Rotating before bounding: the Majorana–Hubbard model on a graph of six sites and seven bonds

The γᵢ are Hermitian, with γᵢγⱼ + γⱼγᵢ = 2δᵢⱼ, and act on 8 states, of both fermion parities. A string is a Hermitian product such as iγ₁γ₂, and squares to 1. Enclose the lowest eigenvalue E₀ of
  (a) H = iγ₁γ₂ + 2iγ₁γ₃ − iγ₂γ₃ + 2iγ₂γ₄ − iγ₃γ₅ + 2iγ₄γ₅ + iγ₄γ₆ + γ₂γ₃γ₄γ₅
  (b) H = 3iγ₁γ₂ + 3iγ₁γ₃ + 3iγ₂γ₃ + 3iγ₂γ₄ + 3iγ₃γ₅ + 3iγ₄γ₅ + 3iγ₄γ₆ + γ₂γ₃γ₄γ₅

Bounds, including intermediate ones, are rounded outwards (lower ones down, upper ones up). Percentages come from the rounded numbers as printed.

(a) A sum Σ aP of mutually anticommuting strings squares to Σ a², so it is at least −√(Σ a²). Splitting the terms into such groups,
  iγ₁γ₂ + 2iγ₁γ₃ + γ₂γ₃γ₄γ₅ ≥ −√(1 + 4 + 1) = −√6
  −iγ₂γ₃ − iγ₃γ₅ ≥ −√(1 + 1) = −√2
  2iγ₂γ₄ + 2iγ₄γ₅ + iγ₄γ₆ ≥ −√(4 + 4 + 1) = −3
and E₀ ≥ −3 − √2 − √6 ≥ −6.8638.

A unitary U = exp(iθG/2) keeps the spectrum but changes this bound, so G and θ can be chosen to improve it. A string P that anticommutes with G becomes U†PU = cP + i·sPG, where c = cos θ and s = sin θ. G = iγ₃γ₄ with c = 0.96, s = 0.28 sends
  2iγ₁γ₃ → (48i/25)γ₁γ₃ − (14i/25)γ₁γ₄, −iγ₂γ₃ → −(24i/25)γ₂γ₃ + (7i/25)γ₂γ₄, 2iγ₂γ₄ → (48i/25)γ₂γ₄ + (14i/25)γ₂γ₃, −iγ₃γ₅ → −(24i/25)γ₃γ₅ + (7i/25)γ₄γ₅, 2iγ₄γ₅ → (48i/25)γ₄γ₅ + (14i/25)γ₃γ₅, iγ₄γ₆ → (24i/25)γ₄γ₆ + (7i/25)γ₃γ₆
and gives H′ = iγ₁γ₂ + (48i/25)γ₁γ₃ − (14i/25)γ₁γ₄ − (2i/5)γ₂γ₃ + (11i/5)γ₂γ₄ − (2i/5)γ₃γ₅ + (11i/5)γ₄γ₅ + (24i/25)γ₄γ₆ + (7i/25)γ₃γ₆ + γ₂γ₃γ₄γ₅.

Grouping again,
  iγ₁γ₂ + (48i/25)γ₁γ₃ + γ₂γ₃γ₄γ₅ ≥ −2.385
  −(2i/5)γ₂γ₃ − (2i/5)γ₃γ₅ + (7i/25)γ₃γ₆ ≥ −0.632
  −(14i/25)γ₁γ₄ + (11i/5)γ₂γ₄ + (11i/5)γ₄γ₅ + (24i/25)γ₄γ₆ ≥ −3.304
so E₀ ≥ −6.321.

For an upper bound, use the original H and start from the uniform mixture with iγ₁γ₃ = iγ₄γ₅ = −1. Apply U in turn for
  G = iγ₂γ₅, c₁ = 21/29, s₁ = 20/29
  G = iγ₁γ₅, c₂ = 15/17, s₂ = 8/17
  G = iγ₂γ₃, c₃ = 24/25, s₃ = −7/25
  G = iγ₅γ₆, c₄ = 24/25, s₄ = 7/25
Only products of the fixed strings have nonzero means in the starting state, so ⟨iγ₁γ₂⟩ = c₂s₃ = −21/85, ⟨iγ₁γ₃⟩ = −c₂c₃ = −72/85, ⟨iγ₂γ₃⟩ = 0, ⟨iγ₂γ₄⟩ = −s₁c₃ = −96/145, ⟨iγ₃γ₅⟩ = s₂c₃c₄ = 4608/10625, ⟨iγ₄γ₅⟩ = −c₁c₂c₄ = −1512/2465, ⟨iγ₄γ₆⟩ = −c₁c₂s₄ = −441/2465, ⟨γ₂γ₃γ₄γ₅⟩ = −s₁s₂c₄ = −768/2465. This gives ⟨H⟩ = −21/85 + 2·(−72/85) + 2·(−96/145) − 4608/10625 + 2·(−1512/2465) − 441/2465 − 768/2465 ≤ −5.4162.

Hence −6.321 ≤ E₀ ≤ −5.4162, a gap of 17% of the trial energy's depth below the spectrum's mean (at 0). Numerically (uncertified) E₀ ≈ −5.8040, so the lower bound has 57% of the slack.

(b) Grouping the terms,
  3iγ₁γ₂ + γ₂γ₃γ₄γ₅ ≥ −√(9 + 1) = −√10
  3iγ₁γ₃ + 3iγ₂γ₃ + 3iγ₃γ₅ ≥ −√(9 + 9 + 9) = −3√3
  3iγ₂γ₄ + 3iγ₄γ₅ + 3iγ₄γ₆ ≥ −√(9 + 9 + 9) = −3√3
and E₀ ≥ −6√3 − √10 ≥ −13.5546.

G = iγ₃γ₄ with c = 0.6, s = 0.8 sends
  3iγ₁γ₃ → (9i/5)γ₁γ₃ − (12i/5)γ₁γ₄, 3iγ₂γ₃ → (9i/5)γ₂γ₃ − (12i/5)γ₂γ₄, 3iγ₂γ₄ → (9i/5)γ₂γ₄ + (12i/5)γ₂γ₃, 3iγ₃γ₅ → (9i/5)γ₃γ₅ − (12i/5)γ₄γ₅, 3iγ₄γ₅ → (9i/5)γ₄γ₅ + (12i/5)γ₃γ₅, 3iγ₄γ₆ → (9i/5)γ₄γ₆ + (12i/5)γ₃γ₆
and gives H′ = 3iγ₁γ₂ + (9i/5)γ₁γ₃ − (12i/5)γ₁γ₄ + (21i/5)γ₂γ₃ − (3i/5)γ₂γ₄ + (21i/5)γ₃γ₅ − (3i/5)γ₄γ₅ + (9i/5)γ₄γ₆ + (12i/5)γ₃γ₆ + γ₂γ₃γ₄γ₅.

Grouping again,
  3iγ₁γ₂ − (12i/5)γ₁γ₄ + γ₂γ₃γ₄γ₅ ≥ −3.97
  (9i/5)γ₁γ₃ + (21i/5)γ₂γ₃ + (21i/5)γ₃γ₅ + (12i/5)γ₃γ₆ ≥ −6.655
  −(3i/5)γ₂γ₄ − (3i/5)γ₄γ₅ + (9i/5)γ₄γ₆ ≥ −1.99
so E₀ ≥ −12.615.

For an upper bound, use the original H and start from the state with iγ₁γ₂ = iγ₃γ₅ = iγ₄γ₆ = −1. Apply U in turn for
  G = iγ₂γ₃, c₁ = 15/17, s₁ = 8/17
  G = iγ₅γ₆, c₂ = 15/17, s₂ = −8/17
  G = iγ₂γ₅, c₃ = 15/17, s₃ = 8/17
Then ⟨iγ₁γ₂⟩ = −c₁c₃ = −225/289, ⟨iγ₁γ₃⟩ = −s₁ = −8/17, ⟨iγ₂γ₃⟩ = −c₁c₂s₃ = −1800/4913, ⟨iγ₂γ₄⟩ = s₂s₃ = −64/289, ⟨iγ₃γ₅⟩ = −c₁c₂c₃ = −3375/4913, ⟨iγ₄γ₅⟩ = s₂c₃ = −120/289, ⟨iγ₄γ₆⟩ = −c₂ = −15/17, ⟨γ₂γ₃γ₄γ₅⟩ = 0. This gives ⟨H⟩ = 3·(−225/289) + 3·(−8/17) + 3·(−1800/4913) + 3·(−64/289) + 3·(−3375/4913) + 3·(−120/289) + 3·(−15/17) ≤ −11.4644.

Hence −12.615 ≤ E₀ ≤ −11.4644, a gap of 10% of the trial energy's depth below the spectrum's mean (at 0). Numerically E₀ ≈ −11.6153, so the lower bound has 87% of the slack.